Choosing operators to bound an electron attachment energy: 3 electrons in 6 orbitals of BeN at 1.40 Å

BeN, with its nuclei 1.40 Å apart along z. We keep 3 electrons in 6 localized ROHF/cc-pVDZ orbitals of the doublet, and freeze the other 8. Filled in the mean field: 1 = σ(Be–N). Half filled: 2 = πy(Be–N). Empty: 3 = πy*(Be–N), 4 = πx*(Be–N), 5 = sp(Be), 6 = σ*(Be–N).

Let a_p and b_p remove an up and a down electron from orbital p, and E_pq = a_p†a_q + b_p†b_q. Then H = Σ h_pq E_pq + ½ Σ (pq|rs) (E_pq E_rs − δ_qr E_ps) is defined by these rounded integrals, with h_pq = h_qp and (pq|rs) = (qp|rs) = (rs|pq). Any others are set to zero. That can drop small repulsion integrals, apart from their mean field, which we add to h. With that and the rounding, this H is only a model of the active space. Energies are in millihartree.
h11 = −2092, h22 = −1451, h33 = −890, h44 = −1000, h55 = −828, h66 = −824, h15 = 98, h16 = 247, h23 = 187, h56 = −155
(11|11) = 728, (11|22) = 567, (11|33) = 404, (11|44) = 437, (11|55) = 295, (11|66) = 511, (22|22) = 556, (22|33) = 379, (22|44) = 389, (22|55) = 257, (22|66) = 431, (33|33) = 366, (33|44) = 341, (33|55) = 325, (33|66) = 348, (44|44) = 386, (44|55) = 314, (44|66) = 366, (55|55) = 429, (55|66) = 277, (66|66) = 406
(12|12) = 89, (13|13) = 21, (14|14) = 27, (15|15) = 12, (16|16) = 103, (23|23) = 90, (24|24) = 11, (25|25) = 5, (26|26) = 29, (34|34) = 15, (35|35) = 35, (36|36) = 38, (45|45) = 31, (46|46) = 37, (56|56) = 7
(11|15) = −63, (11|16) = −144, (11|23) = −101, (11|56) = 17, (22|15) = −35, (22|16) = −108, (22|23) = −125, (22|56) = 12, (33|15) = −10, (33|16) = −25, (33|23) = −17, (33|56) = 8, (44|15) = −13, (44|16) = −47, (44|23) = −42, (44|56) = 9, (55|15) = 9, (55|16) = 12, (55|23) = 33, (55|56) = −12, (66|15) = −31, (66|16) = −77, (66|23) = −54, (66|56) = 13
(12|13) = −15, (12|26) = −10, (12|35) = 9, (12|36) = 45, (13|25) = 2, (13|26) = 22, (13|35) = 12, (13|36) = 4, (14|45) = 11, (14|46) = −5, (15|16) = 17, (15|23) = 11, (15|56) = −2, (16|23) = 73, (16|56) = −6, (23|56) = −3, (25|26) = 2, (25|35) = 9, (25|36) = 4, (26|35) = 11, (26|36) = 7, (35|36) = 19, (45|46) = 16

Let E₁ be the lowest energy of this finite-basis H for 3 electrons with total spin 1/2 (sector 1), and E₂ that for 4 electrons with total spin 1 (sector 2), in the same orbitals. To bound E₂ − E₁ we need both energies from both sides. ⟨H⟩ is linear in the moments γ_pq = ⟨E_pq⟩ and Γ(pq|rs) = ⟨E_pq E_rs⟩ − δ_qr γ_ps, the spin-free one- and two-electron reduced density matrices (RDMs). As H is real, we can take the state to be real, with γ_pq = γ_qp and Γ(pq|rs) = Γ(rs|pq) = Γ(qp|sr). Minimizing ⟨H⟩ over all values of the moments that meet a chosen set of necessary conditions is a semidefinite program, and gives a lower bound (the variational 2-RDM method, or bootstrap).

Our operators are the excitations E_pq, the triplet excitations M_pq = √6 b_p†a_q, the singlet pairs S_pq = b_q a_p + b_p a_q, the triplet pairs T_pq = √6 a_q a_p, the hole pairs S† and T†, and c_p = √2 a_p and c†. The square roots only clear fractions. Averaging a state over all directions of its spin leaves γ and Γ unchanged, so we always do so, for trial states too. Then γ and Γ determine the averages of our operators' products. Normal ordering gives
⟨E_pq†E_rs⟩ = δ_pr γ_qs + Γ(qp|rs)
⟨M_pq†M_rs⟩ = 3δ_pr γ_qs − Γ(qp|rs) − 2Γ(qs|rp)
⟨S_pq†S_rs⟩ = Γ(pr|qs) + Γ(ps|qr)
⟨T_pq†T_rs⟩ = Γ(pr|qs) − Γ(ps|qr)
For holes, add 2δ_pq w_rs + 2δ_rs w_pq − δ_ps w_rq − δ_rq w_ps to each Γ(pq|rs), where w = δ − γ.

The N-representability conditions that we impose are:
- Sum rules, two for the number of electrons and one for the total spin: in sector 1, Σ γ_pp = 3, Σ_r Γ(pq|rr) = 2γ_pq and Σ Γ(pq|qp) = 0, and in sector 2, Σ γ_pp = 4, Σ_r Γ(pq|rr) = 3γ_pq and Σ Γ(pq|qp) = −4.
- Box bounds: 0 ≤ γ_pp ≤ 2, 0 ≤ Γ(pp|qq) ≤ 4, and any other γ is within ±1 and Γ within ±2.
- ⟨A†A⟩ ≥ 0 for each single operator A above.
- The square O†O has ⟨O†O⟩ ≥ 0 for every real combination O of the operators in a chosen basis, so that their moment matrix ⟨A†B⟩ is positive semidefinite. It has a block for each type of operator, and the constant 1 counts as type E. Complete blocks give the P (S, T), Q (S†, T†) and G (E, M) conditions.

This H is small enough to diagonalize, so we do that first. To make a trial state for each sector, we take the main kets of its exact lowest state, and optimize and round their amplitudes. Each trial state, which we don't normalize, gives an upper bound. In its kets, pq creates the singlet pair a_p†b_q† + a_q†b_p†, pp creates a_p†b_p†, and a lone p creates a_p†.
ψ₁ = 200|11 2⟩ − 10|66 2⟩ − 7|16 3⟩ + 4|11 3⟩ + 4|36 1⟩ − 3|15 3⟩ − 3|22 3⟩ − 3|33 2⟩ − 3|44 2⟩ − 3|56 2⟩ − 2|25 1⟩ − 2|26 1⟩ − 2|55 2⟩ + |66 3⟩
Its energy is U₁ ≈ −3875.575, and its correlation energy, counted from its first ket, is 13.6. The orbitals hold 1.99, 0.99, 0.01, 0.00, 0.00 and 0.01 electrons.

ψ₂ = 100|11 2 5⟩ + 25|11 2 6⟩ − 5|66 2 5⟩ − 3|11 3 5⟩ + 3|11 3 6⟩ − 3|16 3 5⟩ + 3|22 1 3⟩ − 2|12 5 6⟩ − 2|33 1 2⟩ + 2|36 1 5⟩ − 2|44 2 5⟩ + 2|66 1 2⟩ − 2|66 1 3⟩ − |22 3 5⟩ − |33 2 5⟩ − |55 1 3⟩ + |55 2 6⟩ + |56 1 2⟩ + |66 3 5⟩
Its energy is U₂ ≈ −3905.556, and its correlation energy, counted from the determinant of its most occupied natural orbitals, is 14.0. The orbitals hold 1.99, 1.00, 0.01, 0.00, 0.94 and 0.07 electrons, each rounded separately. We also solve each sector with complete blocks beforehand, and use those bounds and the exact energies to decide when to stop.

Each sector's gap is its U minus its lower bound, a gain is a rise of that bound, and the window on E₂ − E₁ is the sum of the two gaps. We use one basis for both sectors. We start with the operators that come nearest to annihilating ψ₁:
Block E: all but the constant, E11, E21, E22, E31, E32, E41, E42, E51, E52, E61 and E62
Block M: all but M21, M22, M31, M32, M41, M42, M51, M52, M61 and M62
Block S: all but S11 and S12
Block S†: S11†, S12†, S13†, S14†, S15†, S16†, S22†
Block T: all but T12
Block T†: T12†, T13†, T14†, T15†, T16†
Block c: all but c1 and c2
Block c†: c1†, c2†
The bounds are then −4798 and −5132.

At each step we look for single operators or groups of up to three that would rule out either sector's minimizer, and shortlist them by cheap estimates that use the trial states. We try each candidate by solving both sectors again, and keep the one that narrows the window most per operator. Those that we show or work through are picked afterwards: the winner, the best for each sector alone, and a sample that favours the better ones. We give each with the lowest eigenvalue that its block would have at each sector's minimizer. It can gain only where that is negative. Choices are made before rounding, and ties or very near ties are broken arbitrarily. Gains, losses and computed bounds follow from the rounded gaps, so a very small gain or loss shows as zero. Moments, matrix entries, weights and other diagnostics are each rounded from unrounded values, so they can disagree in the last digits, or show as zero when small. Numbers are computed in floating point unless they are called proved. Proved bounds are rounded outwards, and their differences come from the printed numbers. By the minimizer we mean the optimal moments, taken near their analytic centre if they aren't unique.

The dual solution is a certificate: it writes ⟨H⟩ as the bound plus nonnegative terms, such as weighted squares. A term's slack is its value in ψ, so the slacks add up to the gap and show where the bound, or ψ, falls short. In a tight certificate, an operator's square can therefore have a large weight only if the operator nearly annihilates ψ. A certificate's split into squares isn't unique, so squares that we quote in different places can come from different splits.

Step 1. The gaps are 922 and 1226. We try 24 candidates, and show 7.
Sector 1. Slack in each block or other part of the certificate, leaving out any that rounds to zero: box bounds 910, single operators 3, E 4, M 1, S 2, S† 1, T 1.
Sector 1. Terms with most slack, taking at most one from each block: 146(2 + Γ(16|23)) has 279; 103(2 + Γ(16|16)) has 196.
Sector 1. The off-diagonal moments that lower the minimizer's energy most, relative to ψ₁, are Γ(11|16) = 1 (0.01 in ψ₁; coefficient −288 in ⟨H⟩, counting every term with this moment), Γ(16|23) = −2 (−0.09 in ψ₁; coefficient 146 in ⟨H⟩) and Γ(16|22) = 1 (0.01 in ψ₁; coefficient −216 in ⟨H⟩).
The minimizer in sector 2 has Γ(15|16) = −2 (0.00 in ψ₂; coefficient 34 in ⟨H⟩), Γ(16|23) = −2 (−0.08 in ψ₂; coefficient 146 in ⟨H⟩), γ11 = 1.95, γ33 = 0.01, γ55 = 0.98, Γ(15|32) = 0.01, Γ(15|51) = −0.96, Γ(16|61) = −0.05 and Γ(23|32) = 0.01. For O = E15 + E23 + E61,
⟨O†O⟩ = [γ55 + Γ(15|51)] + [γ33 + Γ(23|32)] + [γ11 + Γ(16|61)] + 2Γ(15|32) + 2Γ(15|16) + 2Γ(16|23) = 0.02 + 0.02 + 1.90 + 0.02 − 4.00 − 4.00 = −6.04, against 1.8 in ψ₂.
add | eigenvalue in sector 1 | in sector 2 | gain in sector 1 | in sector 2
E22 | −0.62 | −2.5 | 10 | 309
E32 | −2.4 | −2.4 | 323 | 321
E61 | −2.7 | −2.8 | 526 | 617
E62 | −2.4 | −2.4 | 126 | 122
M31 | −10 | −10 | 365 | 463
M51 | −8.2 | −10 | 112 | 331
M62 | −5.9 | −7.1 | 324 | 406
We keep E61, which moves an electron from σ(Be–N) to σ*(Be–N). The new certificate in sector 2 has E61 in the square of E66 − 0.65 E23 − 0.59 E61 − 0.46 E16 + …, with weight 191, and its cross terms with E61 supply all of the coefficient 146 of Γ(16|23) in ⟨H⟩.

Step 2. The gaps are 396 and 609. We try 24 candidates, and show 9.
The minimizer in sector 2 has Γ(15|23) = −2 (0.00 in ψ₂; coefficient 22 in ⟨H⟩), γ22 = 0.89, γ55 = 0.97, Γ(15|51) = −0.95 and Γ(23|32) = 0.02. For O = E15 + 0.8 E32,
⟨O†O⟩ = [γ55 + Γ(15|51)] + 0.64[γ22 + Γ(23|32)] + 1.6Γ(15|23) = 0.02 + 0.58 − 3.20 = −2.60, against 0.64 in ψ₂.
add | eigenvalue 1 | eigenvalue 2 | gain 1 | gain 2
E22 | −0.0027 | −3.0 | 1 | 204
E31 | −3.2 | −3.3 | 191 | 203
E32 | −1.7 | −1.6 | 69 | 47
E51 | −2.0 | −2.7 | 69 | 91
E62 | −2.4 | −2.4 | 124 | 126
M31 | −8.4 | −8.2 | 202 | 210
S11 | −6.3 | −6.8 | 179 | 221
S23†, S33†, S55† | −5.7 | −6.2 | 122 | 208
S33†, S44† | −4.1 | −3.9 | 94 | 89
We keep M31, which moves an electron from σ(Be–N) to πy*(Be–N) and flips its spin.

Step 3. The gaps are 193.7 and 399. We try 20 candidates, and show 9.
The minimizer in sector 1 has Γ(13|25) = 2 (0.01 in ψ₁; coefficient 4 in ⟨H⟩), Γ(15|23) = −2 (−0.03 in ψ₁; coefficient 22 in ⟨H⟩), Γ(11|22) = 1.25, Γ(12|21) = −0.64, Γ(33|55) = 0.00 and Γ(35|53) = 0.00. For O = T35 − 0.8 T12,
⟨O†O⟩ = [Γ(33|55) − Γ(35|53)] + 0.64[Γ(11|22) − Γ(12|21)] − 1.6[Γ(13|25) − Γ(15|23)] = 0.00 + 1.21 − 6.40 = −5.19, against 1.8 in ψ₁.
add | eigenvalue 1 | eigenvalue 2 | gain 1 | gain 2
1 | −0.012 | −1.1 | 0.6 | 176
E11 | −0.011 | −1.7 | 0.6 | 175
M51 | −4.3 | −6.3 | 31.4 | 108
S11 | −4.1 | −4.5 | 85.7 | 90
S12 | −2.2 | −3.7 | 74.0 | 103
S26† | −1.5 | −2.5 | 38.7 | 56
S44† | −2.4 | −2.4 | 52.1 | 51
S44†, S55† | −4.1 | −5.2 | 75.7 | 167
T12 | −3.7 | −3.5 | 58.9 | 31
We keep S12, which takes a singlet pair from σ(Be–N) and πy(Be–N). The new certificate in sector 2 has S12 in the square of S36 − 0.44 S13 − 0.3 S26 + 0.27 S12 + …, with weight 123, and its cross terms with S12 supply all of the coefficient −20 of Γ(12|26) in ⟨H⟩.

Step 4. The gaps are 119.7 and 295.5. We try 20 candidates, and show 6.
The minimizer in sector 2 has Γ(14|14) = −2 (−0.04 in ψ₂; coefficient 27 in ⟨H⟩), Γ(11|11) = 1.77 and Γ(44|44) = 0.00. For O = S44 + 0.7 S11,
⟨O†O⟩ = 2Γ(44|44) + 0.98Γ(11|11) + 2.8Γ(14|14) = 0.00 + 1.73 − 5.60 = −3.87, against 1.8 in ψ₂.
add | eigenvalue 1 | eigenvalue 2 | gain 1 | gain 2
1 | −0.017 | −1.0 | 0.8 | 148.0
E41 | −1.2 | −1.4 | 52.8 | 52.9
E51 | −1.9 | −2.3 | 44.1 | 45.5
S11 | −4.1 | −4.4 | 83.7 | 87.6
T35† | −1.8 | −3.0 | 12.8 | 66.4
T56† | 0.035 | −2.0 | 0.0 | 53.7
We keep S11, which takes a singlet pair from σ(Be–N).

Step 5. The gaps are 36.0 and 207.9. We try 24 candidates, and show 10.
Sector 2. Slack by part: box bounds 6, single operators 2, E 70, M 53, S 72, S† 2, T 3.
Sector 2. Terms with most slack: the square of S16 + 0.69 S15 − 0.5 S11 + 0.45 S56 + … with weight 34 has 64; the square of E23 + 0.79 E16 + 0.53 E15 + 0.52 E61 + … with weight 113 has 62.
Sector 2. Off the diagonal, the energy is lowered most by Γ(16|22) = 0.92 (0.00 in ψ₂; coefficient −216 in ⟨H⟩), Γ(15|22) = 1.89 (0.01 in ψ₂; coefficient −70 in ⟨H⟩), Γ(11|15) = 0.91 (0.01 in ψ₂; coefficient −126 in ⟨H⟩) and Γ(11|16) = 0.35 (0.00 in ψ₂; coefficient −288 in ⟨H⟩).
The minimizer in sector 2 has γ15 = 0.90 (0.01 in ψ₂; coefficient 196 in ⟨H⟩), γ55 = 0.99, Γ(15|51) = −0.92, Γ(15|55) = −0.10 and Γ(55|55) = 0.02. For O = E15 + 0.5 E55 − 0.8,
⟨O†O⟩ = [γ55 + Γ(15|51)] + 0.25[γ55 + Γ(55|55)] + 0.64 + Γ(15|55) − 1.6γ15 − 0.8γ55 = 0.07 + 0.25 + 0.64 − 0.10 − 1.44 − 0.79 = −1.37, against 0.11 in ψ₂.
add | eigenvalue 1 | eigenvalue 2 | gain 1 | gain 2
1 | −0.0089 | −0.89 | 0.5 | 144.0
E31 | −1.0 | −1.4 | 16.8 | 26.5
E32 | −1.5 | −1.5 | 30.4 | 37.7
E51 | −1.1 | −1.7 | 19.3 | 38.7
M32 | −1.0 | −1.1 | 13.4 | 25.0
M51 | −0.43 | −2.9 | 4.2 | 101.8
M52 | −1.0 | −1.9 | 14.6 | 62.5
S23†, S56†, S66† | −0.028 | −0.90 | 1.7 | 69.9
S23†, S66† | −0.019 | −0.058 | 1.1 | 1.1
T12 | −2.7 | −4.1 | 26.2 | 95.1
We keep the constant.

Step 6. The gaps are 35.5 and 63.9. We try 22 candidates, and show 9.
The minimizer in sector 1 has Γ(13|25) = 1.77 (0.01 in ψ₁; coefficient 4 in ⟨H⟩), γ11 = 1.97, γ55 = 0.18, Γ(13|31) = −0.05 and Γ(25|52) = 0.00. For O = E25 − 0.6 E31,
⟨O†O⟩ = [γ55 + Γ(25|52)] + 0.36[γ11 + Γ(13|31)] − 1.2Γ(13|25) = 0.18 + 0.69 − 2.12 = −1.25, against 0.70 in ψ₁.
add | eigenvalue 1 | eigenvalue 2 | gain 1 | gain 2
E31 | −0.94 | −1.3 | 17.0 | 36.2
E32 | −1.4 | −1.6 | 29.9 | 50.8
E52 | −1.4 | −1.9 | 18.2 | 37.3
E62 | −0.080 | −0.082 | 4.3 | 4.6
M21 | −0.022 | −0.087 | 0.3 | 1.8
M52 | −0.91 | −1.3 | 14.2 | 33.2
S23†, S66† | −0.027 | −0.13 | 1.6 | 4.5
S55†, S56†, S66† | −0.023 | −0.22 | 1.5 | 2.3
T12 | −2.6 | −2.8 | 25.9 | 39.7
We keep E32, which moves an electron from πy(Be–N) to πy*(Be–N). To see why E16 and E32 go together, note that E16|16 3 5⟩ = 2 E32|11 2 5⟩ and E16|36 1 5⟩ = −E32|11 2 5⟩. In ψ₂, |16 3 5⟩, |36 1 5⟩ and |11 2 5⟩ have amplitudes −3, 2 and 100, so they cancel in E16 + 0.08 E32. Its square averages to 0.0054 in ψ₂, against 0.012 for E16 alone. The new certificate in sector 2 has E32 in the square of E16 + 0.65 E55 + 0.26 E15 + 0.17 E32 − 0.53 + …, with weight 216, and its cross terms with E32 supply 18 of the coefficient 22 of Γ(15|23) in ⟨H⟩.

Step 7. The gaps are 5.62 and 13.07. We try 27 candidates, and show 7.
Sector 2. Slack by part: E 4.7, M 1.3, S 5.5, S† 1.3, T 0.3.
Sector 2. Terms with most slack: the square of S66 − 0.67 S23 + 0.63 S56 + 0.53 S44 + … with weight 51 has 4.0; the square of E16 + 0.78 E55 + 0.6 E23 − 0.64 + … with weight 145 has 2.6; the square of S11† + 0.4 S22† − 0.39 S15† − 0.38 S16† with weight 51 has 1.0.
The minimizer in sector 2 has Γ(15|15) = −0.119 (0.00 in ψ₂; coefficient 12 in ⟨H⟩), Γ(15|16) = −0.081 (0.00 in ψ₂; coefficient 34 in ⟨H⟩), γ11 = 1.97, γ55 = 0.9365, Γ(15|51) = −0.9254, Γ(15|61) = −0.23 and Γ(16|61) = −0.05. For O = E15 + 0.1 E51 + 0.06 E61,
⟨O†O⟩ = [γ55 + Γ(15|51)] + 0.01[γ11 + Γ(15|51)] + 0.0036[γ11 + Γ(16|61)] + 0.2Γ(15|15) + 0.12Γ(15|16) + 0.012Γ(15|61) = 0.0111 + 0.0104 + 0.0069 − 0.0238 − 0.0097 − 0.0028 = −0.0079, against 0.021 in ψ₂.
add | eigenvalue 1 | eigenvalue 2 | gain 1 | gain 2
E11 | −0.0018 | −0.0056 | 0.27 | 0.68
E51 | −0.0041 | −0.031 | 0.75 | 2.63
E62 | −0.011 | −0.0093 | 0.78 | 0.42
S23†, S56†, S66† | −0.025 | −0.086 | 1.29 | 3.89
S23†, S66† | −0.019 | −0.044 | 0.90 | 2.17
S26† | −0.0012 | −0.0075 | 0.01 | 0.30
T12 | −0.019 | −0.012 | 1.04 | 0.33
We keep E51, which moves an electron from σ(Be–N) to sp(Be).

Step 8. The gaps are 4.87 and 10.44. We try 25 candidates, and show 9.
Sector 1. Slack by part: box bounds 0.01, single operators 0.03, E 1.24, M 0.96, S 1.46, S† 0.72, T 0.45.
Sector 1. Terms with most slack: the square of E16 + 0.3 E23 + 0.23 E55 + 0.2 E15 + … with weight 321 has 0.8; the square of S26 + 0.31 S13 − 0.16 S36 + 0.14 S35 + … with weight 101 has 0.8; the square of S11† + 0.56 S22† − 0.32 S16† − 0.15 S15† with weight 38 has 0.7.
The minimizer in sector 2 has Γ(12|13) = 0.08 (0.01 in ψ₂; coefficient −30 in ⟨H⟩) and Γ(13|31) = −0.015 (−0.007 in ψ₂; coefficient 21 in ⟨H⟩). For A = E13 and B = E21,
⟨A†A⟩ = γ33 + Γ(13|31) = 0.0016
⟨A†B⟩ = Γ(12|13) = 0.084, ⟨B†B⟩ = γ11 + Γ(12|21) = 0.99
So O = A − 0.1B has ⟨O†O⟩ = −0.0053, against 0.0090 in ψ₂.
add | eigenvalue 1 | eigenvalue 2 | gain 1 | gain 2
E21 | −0.0065 | −0.014 | 0.73 | 1.18
E41 | −0.00070 | −0.0026 | 0.08 | 0.15
E52 | −0.0023 | −0.0086 | 0.18 | 0.07
M21 | −0.0066 | −0.015 | 0.31 | 0.27
M62 | −0.0066 | −0.0057 | 0.36 | 0.03
S23†, S56†, S66† | −0.022 | −0.056 | 1.18 | 2.66
S56† | −0.0021 | −0.0025 | 0.10 | 0.12
S66† | −0.013 | −0.019 | 0.69 | 1.14
T12 | −0.017 | −0.0070 | 0.90 | 0.20
We keep E21, which moves an electron from σ(Be–N) to πy(Be–N).

Step 9. The gaps are 4.14 and 9.26. We try 23 candidates, and show 5.
Sector 2. Slack by part: E 4.0, M 1.0, S 3.0, S† 1.0, T 0.3.
The minimizer in sector 2 has Γ(11|11) = 1.964 (1.981 in ψ₂) and Γ(15|15) = −0.03 (0.00 in ψ₂; coefficient 12 in ⟨H⟩). For A = S11†, B = S22† and C = S55†,
⟨A†A⟩ = 4 − 4γ11 + 2Γ(11|11) = 0.0118
⟨A†B⟩ = 2Γ(12|12) = −0.012, ⟨B†B⟩ = 4 − 4γ22 + 2Γ(22|22) = 0.03
⟨A†C⟩ = 2Γ(15|15) = −0.065, ⟨B†C⟩ = 2Γ(25|25) = 0.000, ⟨C†C⟩ = 4 − 4γ55 + 2Γ(55|55) = 0.28
So O = A + 0.3B + 0.2C has ⟨O†O⟩ = −0.0075, against 0.028 in ψ₂.
add | eigenvalue 1 | eigenvalue 2 | gain 1 | gain 2
E62 | −0.0072 | −0.0041 | 0.74 | 0.18
M22, M61 | −0.012 | −0.020 | 0.39 | 0.72
M61 | −0.0077 | −0.018 | 0.21 | 0.59
S55† | −0.00066 | −0.0093 | 0.03 | 0.08
S66† | −0.014 | −0.020 | 0.73 | 1.14
We keep S66†, which puts a singlet pair into σ*(Be–N). Note that S11†|66 2 5⟩ = S66†|11 2 5⟩. These kets have amplitudes −5 and 100 in ψ₂, so they cancel in S11† + 0.05 S66†. Its square averages to 0.0029 in ψ₂, against 0.012 for S11† alone. The new certificate in sector 2 has S66† in the square of S11† − 0.42 S15† + 0.33 S22† + 0.07 S66† + …, with weight 57, and its cross terms with S66† supply 16 of the coefficient 103 of Γ(16|16) in ⟨H⟩.

Step 10. The gaps are 3.41 and 8.12. We try 25 candidates, and show 10.
Sector 2. Terms with most slack: the square of S66 + 0.97 S44 + 0.79 S33 + 0.36 S56 + … with weight 45 has 1.4; the square of E16 + 0.73 E55 + 0.58 E23 − 0.61 + … with weight 181 has 1.0; the square of M36 + M63 − 0.72 M26 − 0.27 M35 + … with weight 17 has 0.6.
The minimizer in sector 1 has Γ(14|14) = −0.052 (−0.030 in ψ₁; coefficient 27 in ⟨H⟩) and Γ(11|44) = 0.0013 (0.0000 in ψ₁). For A = M14 and B = M41,
⟨A†A⟩ = 3γ44 − 2Γ(11|44) − Γ(14|41) = 0.0021
⟨A†B⟩ = −3Γ(14|14) = 0.157, ⟨B†B⟩ = 3γ11 − 2Γ(11|44) − Γ(14|41) = 5.95
So O = A − 0.03B has ⟨O†O⟩ = −0.0020, against 0.0014 in ψ₁.
add | eigenvalue 1 | eigenvalue 2 | gain 1 | gain 2
E31 | −0.0017 | −0.0058 | 0.25 | 0.58
M32, M61 | −0.0032 | −0.012 | 0.09 | 0.43
M41 | −0.0020 | −0.0051 | 0.09 | 0.10
M62 | −0.0046 | −0.011 | 0.14 | 0.15
S23† | −0.0025 | −0.015 | 0.08 | 0.61
S23†, S33†, S56† | −0.0079 | −0.026 | 0.37 | 1.17
S23†, S44†, S56† | −0.0077 | −0.024 | 0.37 | 1.10
S33† | −0.0026 | −0.0061 | 0.13 | 0.26
S55†, S56† | −0.0034 | −0.073 | 0.19 | 0.45
T12 | −0.010 | −0.0036 | 0.54 | 0.04
We keep E31, which moves an electron from σ(Be–N) to πy*(Be–N). The new certificate in sector 2 has E31 in the square of E13 − 0.79 E12 + 0.34 E26 + 0.05 E31 + …, with weight 99, and its cross terms with E31 supply 9.1 of the coefficient 21 of Γ(13|13) in ⟨H⟩.

Step 11. The gaps are 3.16 and 7.54. We try 26 candidates, and show 9.
Sector 1. Slack by part: single operators 0.02, E 1.42, M 0.43, S 0.78, S† 0.40, T 0.11.
The minimizer in sector 1 has Γ(12|26) = 0.06 (0.01 in ψ₁; coefficient −20 in ⟨H⟩). For A = E12, B = E63 and C = E62,
⟨A†A⟩ = γ22 + Γ(12|21) = 0.0020
⟨A†B⟩ = Γ(12|36) = −0.0039, ⟨B†B⟩ = γ33 + Γ(36|63) = 0.012
⟨A†C⟩ = Γ(12|26) = 0.065, ⟨B†C⟩ = γ23 + Γ(26|63) = 0.037, ⟨C†C⟩ = γ22 + Γ(26|62) = 0.99
So O = A + 0.4B − 0.1C has ⟨O†O⟩ = −0.0053, against 0.0085 in ψ₁.
add | eigenvalue 1 | eigenvalue 2 | gain 1 | gain 2
E41 | −0.00067 | −0.0027 | 0.06 | 0.10
E52 | −0.00093 | −0.0012 | 0.11 | 0.02
E62 | −0.0055 | −0.0042 | 0.59 | 0.19
M21 | −0.0017 | −0.0022 | 0.07 | 0.02
M51, M61 | −0.0027 | −0.010 | 0.03 | 0.31
S23† | −0.0010 | −0.010 | 0.03 | 0.48
S23†, S44†, S56† | −0.0061 | −0.019 | 0.33 | 1.00
S44† | −0.0021 | −0.0034 | 0.12 | 0.18
T12 | −0.0084 | −0.00084 | 0.50 | 0.00
We keep E62, which moves an electron from πy(Be–N) to σ*(Be–N). The new certificate in sector 1 has E62 in the square of E12 + 0.54 E63 + 0.18 E53 − 0.04 E62 + …, with weight 164, and its cross terms with E62 supply −14 of the coefficient −20 of Γ(12|26) in ⟨H⟩.

Step 12. The gaps are 2.571 and 7.35. We try 24 candidates, and show 6.
The minimizer in sector 2 has Γ(11|11) = 1.971 (1.981 in ψ₂) and Γ(12|13) = 0.05 (0.01 in ψ₂; coefficient −30 in ⟨H⟩). For A = S11†, B = S23† and C = S66†,
⟨A†A⟩ = 4 − 4γ11 + 2Γ(11|11) = 0.0222
⟨A†B⟩ = 2Γ(12|13) = 0.090, ⟨B†B⟩ = 2 − γ22 − γ33 + Γ(22|33) + Γ(23|32) = 1.00
⟨A†C⟩ = 2Γ(16|16) = −0.249, ⟨B†C⟩ = 2Γ(26|36) = −0.01, ⟨C†C⟩ = 4 − 4γ66 + 2Γ(66|66) = 3.72
So O = A − 0.1B + 0.07C has ⟨O†O⟩ = −0.0023, against 0.011 in ψ₂.
add | eigenvalue 1 | eigenvalue 2 | gain 1 | gain 2
E52 | −0.00047 | −0.0093 | 0.051 | 0.03
M21, M62 | −0.0058 | −0.013 | 0.180 | 0.28
S23† | −0.0019 | −0.013 | 0.075 | 0.62
S23†, S44† | −0.0042 | −0.016 | 0.197 | 0.81
S36† | 0 | −0.00083 | 0.000 | 0.01
T12 | −0.0063 | −0.0010 | 0.344 | 0.01
We keep S23†, which puts a singlet pair into πy(Be–N) and πy*(Be–N).

Step 13. The gaps are 2.496 and 6.73. We try 24 candidates, and show 8.
The minimizer in sector 2 has Γ(16|16) = −0.124 (−0.094 in ψ₂; coefficient 103 in ⟨H⟩) and Γ(11|66) = 0.1264 (0.1240 in ψ₂). For A = M16, B = M61, C = M32 and D = M51,
⟨A†A⟩ = 3γ66 − 2Γ(11|66) − Γ(16|61) = 0.0264
⟨A†B⟩ = −3Γ(16|16) = 0.371, ⟨B†B⟩ = 3γ11 − 2Γ(11|66) − Γ(16|61) = 5.74
⟨A†C⟩ = −2Γ(13|26) − Γ(16|23) = 0.126, ⟨B†C⟩ = −2Γ(12|36) − Γ(16|32) = 0.00, ⟨C†C⟩ = 3γ22 − 2Γ(22|33) − Γ(23|32) = 2.97
⟨A†D⟩ = −3Γ(15|16) = 0.057, ⟨B†D⟩ = −2Γ(11|56) − Γ(15|61) = −0.70, ⟨C†D⟩ = −2Γ(12|35) − Γ(15|32) = 0.00, ⟨D†D⟩ = 3γ11 − 2Γ(11|55) − Γ(15|51) = 3.16
So O = A − 0.07B − 0.04C − 0.03D has ⟨O†O⟩ = −0.0063, against 0.0091 in ψ₂.
add | eigenvalue 1 | eigenvalue 2 | gain 1 | gain 2
E41 | −0.00068 | −0.0028 | 0.081 | 0.09
M32 | −0.00049 | −0.00010 | 0.032 | 0.00
M32, M51, M61 | −0.0020 | −0.011 | 0.054 | 0.42
M51, M61 | −0.00086 | −0.0084 | 0.009 | 0.24
S33† | −0.0012 | −0.0022 | 0.065 | 0.12
S55†, S56† | −0.0026 | −0.081 | 0.147 | 0.51
S56† | −0.0019 | −0.0058 | 0.110 | 0.31
T12 | −0.0061 | 0 | 0.340 | 0.00
We keep S56†, which puts a singlet pair into sp(Be) and σ*(Be–N). The new certificate in sector 2 has S56† in the square of S11† − 0.56 S15† + 0.31 S22† + 0.06 S56† + …, with weight 65, and its cross terms with S56† supply 15 of the coefficient 34 of Γ(15|16) in ⟨H⟩.

Step 14. The gaps are 2.386 and 6.42. We try 18 candidates, and show 8.
Sector 1. Terms with most slack: the square of E12 + 0.52 E63 + 0.16 E53 + 0.13 E25 + … with weight 165 has 0.35; the square of M66 − 0.7 M44 + 0.66 M11 − 0.45 M65 + … with weight 60 has 0.29.
The minimizer in sector 1 has Γ(36|63) = 0.0037 (0.0009 in ψ₁; coefficient 38 in ⟨H⟩) and Γ(23|66) = −0.0039 (−0.0012 in ψ₁; coefficient −108 in ⟨H⟩). For A = T36, B = T26 and C = T12,
⟨A†A⟩ = Γ(33|66) − Γ(36|63) = 0.0012
⟨A†B⟩ = Γ(23|66) − Γ(26|63) = −0.0043, ⟨B†B⟩ = Γ(22|66) − Γ(26|62) = 0.016
⟨A†C⟩ = Γ(13|26) − Γ(16|23) = 0.109, ⟨B†C⟩ = Γ(12|26) − Γ(16|22) = 0.02, ⟨C†C⟩ = Γ(11|22) − Γ(12|21) = 2.96
So O = A + 0.3B − 0.04C has ⟨O†O⟩ = −0.0044, against 0.00040 in ψ₁.
add | eigenvalue 1 | eigenvalue 2 | gain 1 | gain 2
E22 | −0.00038 | −0.0012 | 0.032 | 0.08
E41 | −0.00070 | −0.0030 | 0.083 | 0.10
M21, M52, M62 | −0.0063 | −0.012 | 0.238 | 0.17
M62 | −0.0038 | −0.0091 | 0.087 | 0.10
S33† | −0.0012 | −0.0020 | 0.070 | 0.11
T12 | −0.0061 | 0 | 0.335 | 0.00
S44† | −0.0023 | −0.0036 | 0.135 | 0.20
S55† | −0.00064 | −0.065 | 0.037 | 0.20
We keep T12, which takes a triplet pair from σ(Be–N) and πy(Be–N). Note that T36|16 3⟩ = −T12|11 2⟩. These kets have amplitudes −7 and 200 in ψ₁, so they cancel in T36 − 0.035 T12. Its square averages to 0.000085 in ψ₁, against 0.0037 for T36 alone. The new certificate in sector 1 has T12 in the square of T36 + 0.4 T26 + 0.4 T35 − 0.05 T12 + …, with weight 59.

Step 15. The gaps are 2.051 and 6.42. We try 17 candidates, and show 8.
The minimizer in sector 2 has Γ(15|15) = −0.04 (0.00 in ψ₂; coefficient 12 in ⟨H⟩). For A = S11†, B = S55† and C = S56†,
⟨A†A⟩ = 4 − 4γ11 + 2Γ(11|11) = 0.023
⟨A†B⟩ = 2Γ(15|15) = −0.071, ⟨B†B⟩ = 4 − 4γ55 + 2Γ(55|55) = 0.26
⟨A†C⟩ = 2Γ(15|16) = 0.00, ⟨B†C⟩ = −2γ56 + 2Γ(55|56) = −0.47, ⟨C†C⟩ = 2 − γ55 − γ66 + Γ(55|66) + Γ(56|65) = 0.99
So O = A + 0.8B + 0.4C has ⟨O†O⟩ = −0.067, against 0.047 in ψ₂.
add | eigenvalue 1 | eigenvalue 2 | gain 1 | gain 2
E41 | −0.00069 | −0.0030 | 0.072 | 0.10
E52 | −0.000068 | −0.0046 | 0.007 | 0.05
M41 | −0.0021 | −0.0045 | 0.085 | 0.10
M61 | −0.000039 | −0.0021 | 0.000 | 0.02
S33†, S44† | −0.0035 | −0.0066 | 0.194 | 0.33
S33†, S44†, S55† | −0.0041 | −0.070 | 0.237 | 0.53
S44† | −0.0023 | −0.0036 | 0.125 | 0.20
S55† | −0.00063 | −0.065 | 0.035 | 0.20
We keep S44†, which puts a singlet pair into πx*(Be–N).

Step 16. The gaps are 1.926 and 6.22. We try 19 candidates, and show 8.
Sector 2. Off the diagonal, the energy is lowered most by Γ(11|23) = −0.018 (−0.042 in ψ₂; coefficient −202 in ⟨H⟩), Γ(16|23) = −0.101 (−0.079 in ψ₂; coefficient 146 in ⟨H⟩), Γ(16|16) = −0.120 (−0.094 in ψ₂; coefficient 103 in ⟨H⟩) and Γ(11|15) = 0.022 (0.008 in ψ₂; coefficient −126 in ⟨H⟩).
The minimizer in sector 2 has Γ(15|15) = −0.04 (0.00 in ψ₂; coefficient 12 in ⟨H⟩). For A = S11†, B = S55† and C = S56†,
⟨A†A⟩ = 4 − 4γ11 + 2Γ(11|11) = 0.025
⟨A†B⟩ = 2Γ(15|15) = −0.072, ⟨B†B⟩ = 4 − 4γ55 + 2Γ(55|55) = 0.26
⟨A†C⟩ = 2Γ(15|16) = 0.00, ⟨B†C⟩ = −2γ56 + 2Γ(55|56) = −0.47, ⟨C†C⟩ = 2 − γ55 − γ66 + Γ(55|66) + Γ(56|65) = 0.99
So O = A + 0.9B + 0.4C has ⟨O†O⟩ = −0.074, against 0.053 in ψ₂.
add | eigenvalue 1 | eigenvalue 2 | gain 1 | gain 2
E11 | −0.00010 | −0.00054 | 0.005 | 0.08
E22 | −0.00010 | −0.0013 | 0.005 | 0.08
M21, M62 | −0.00060 | −0.010 | 0.020 | 0.13
M22 | −0.000027 | −0.000003 | 0.002 | 0.00
M61 | −0.000003 | −0.0016 | 0.000 | 0.01
M62 | −0.00015 | −0.0089 | 0.004 | 0.09
S33† | −0.0012 | −0.0023 | 0.069 | 0.13
S55† | −0.00068 | −0.067 | 0.040 | 0.20
We keep S55†, which puts a singlet pair into sp(Be).

Step 17. The gaps are 1.886 and 6.02. We try 18 candidates, and show 8.
The minimizer in sector 2 has Γ(11|23) = −0.017 (−0.042 in ψ₂; coefficient −202 in ⟨H⟩) and Γ(11|22) = 1.969 (1.981 in ψ₂). For A = S12†, B = S13† and C = S36†,
⟨A†A⟩ = 2 − γ11 − γ22 + Γ(11|22) + Γ(12|21) = 0.0059
⟨A†B⟩ = −γ23 + Γ(11|23) + Γ(12|31) = 0.0027, ⟨B†B⟩ = 2 − γ11 − γ33 + Γ(11|33) + Γ(13|31) = 0.008
⟨A†C⟩ = Γ(13|26) + Γ(16|23) = −0.114, ⟨B†C⟩ = −γ16 + Γ(13|36) + Γ(16|33) = 0.002, ⟨C†C⟩ = 2 − γ33 − γ66 + Γ(33|66) + Γ(36|63) = 1.93
So O = A − 0.3B + 0.06C has ⟨O†O⟩ = −0.0018, against 0.0066 in ψ₂.
add | eigenvalue 1 | eigenvalue 2 | gain 1 | gain 2
E52 | −0.000076 | −0.0082 | 0.007 | 0.06
M21 | −0.00031 | −0.000064 | 0.018 | 0.00
M51 | −0.00010 | −0.00027 | 0.003 | 0.02
M62 | −0.00015 | −0.0093 | 0.004 | 0.10
S25†, S35†, S36† | 0 | −0.0033 | 0.000 | 0.05
S26†, S35†, S36† | 0 | −0.0037 | 0.000 | 0.10
S33† | −0.0013 | −0.0025 | 0.072 | 0.13
S36† | 0 | −0.0016 | 0.000 | 0.02
We keep S33†, which puts a singlet pair into πy*(Be–N).

With 17 operators added, the gaps are 1.814 and 5.89. We stop here, because little is left to gain in this way. Complete blocks would leave 1.600 and 4.89.

The sum-of-squares certificate for the conditions that we chose, rounded to rational numbers and verified in exact arithmetic, proves E₁ ≥ −3877.390. These are some of its main squares:
weight | operator | slack
403 | E16 + 0.34 E23 + 0.24 E55 + 0.22 E65 + … | 0.13
244 | S36 + 0.09 S26 + 0.09 S12 − 0.05 S35 + … | 0.09
132 | S66 − 0.37 S15 + 0.24 S33 + 0.22 S16 + … | 0.03
63 | S11† + 0.32 S22† − 0.24 S16† − 0.08 S15† + … | 0.16
Since E16 takes an electron from the nearly empty σ*(Be–N), it nearly annihilates ψ₁, and its square averages to only 0.014 there.

The sum-of-squares certificate for the conditions that we chose, rounded to rational numbers and verified in exact arithmetic, proves E₂ ≥ −3911.45. These are some of its main squares:
weight | operator | slack
338 | E16 + 0.39 E55 − 0.31 E56 − 0.3 + … | 0.5
186 | E55 + 0.38 E23 + 0.35 E44 − 0.96 + … | 0.5
70 | T16 − 0.53 T56 + 0.5 T23 − 0.23 T15 | 0.2
24 | M66 − 0.64 M15 + 0.64 M11 + 0.38 M33 + … | 0.3
Note that E55|11 2 5⟩ = |11 2 5⟩. So this ket of ψ₂ is annihilated by E55 − 1. Its square averages to 0.061 in ψ₂, against 0.94 for E55 alone.

With the trial states, we have proved −3877.39 ≤ E₁ ≤ −3875.57 and −3911.45 ≤ E₂ ≤ −3905.55, and so −35.88 ≤ E₂ − E₁ ≤ −28.16. In particular, sector 2 is the lower. This holds for this rounded H, and is not a bound for the real molecule. Our earlier diagonalization gave E₂ − E₁ ≈ −30.38.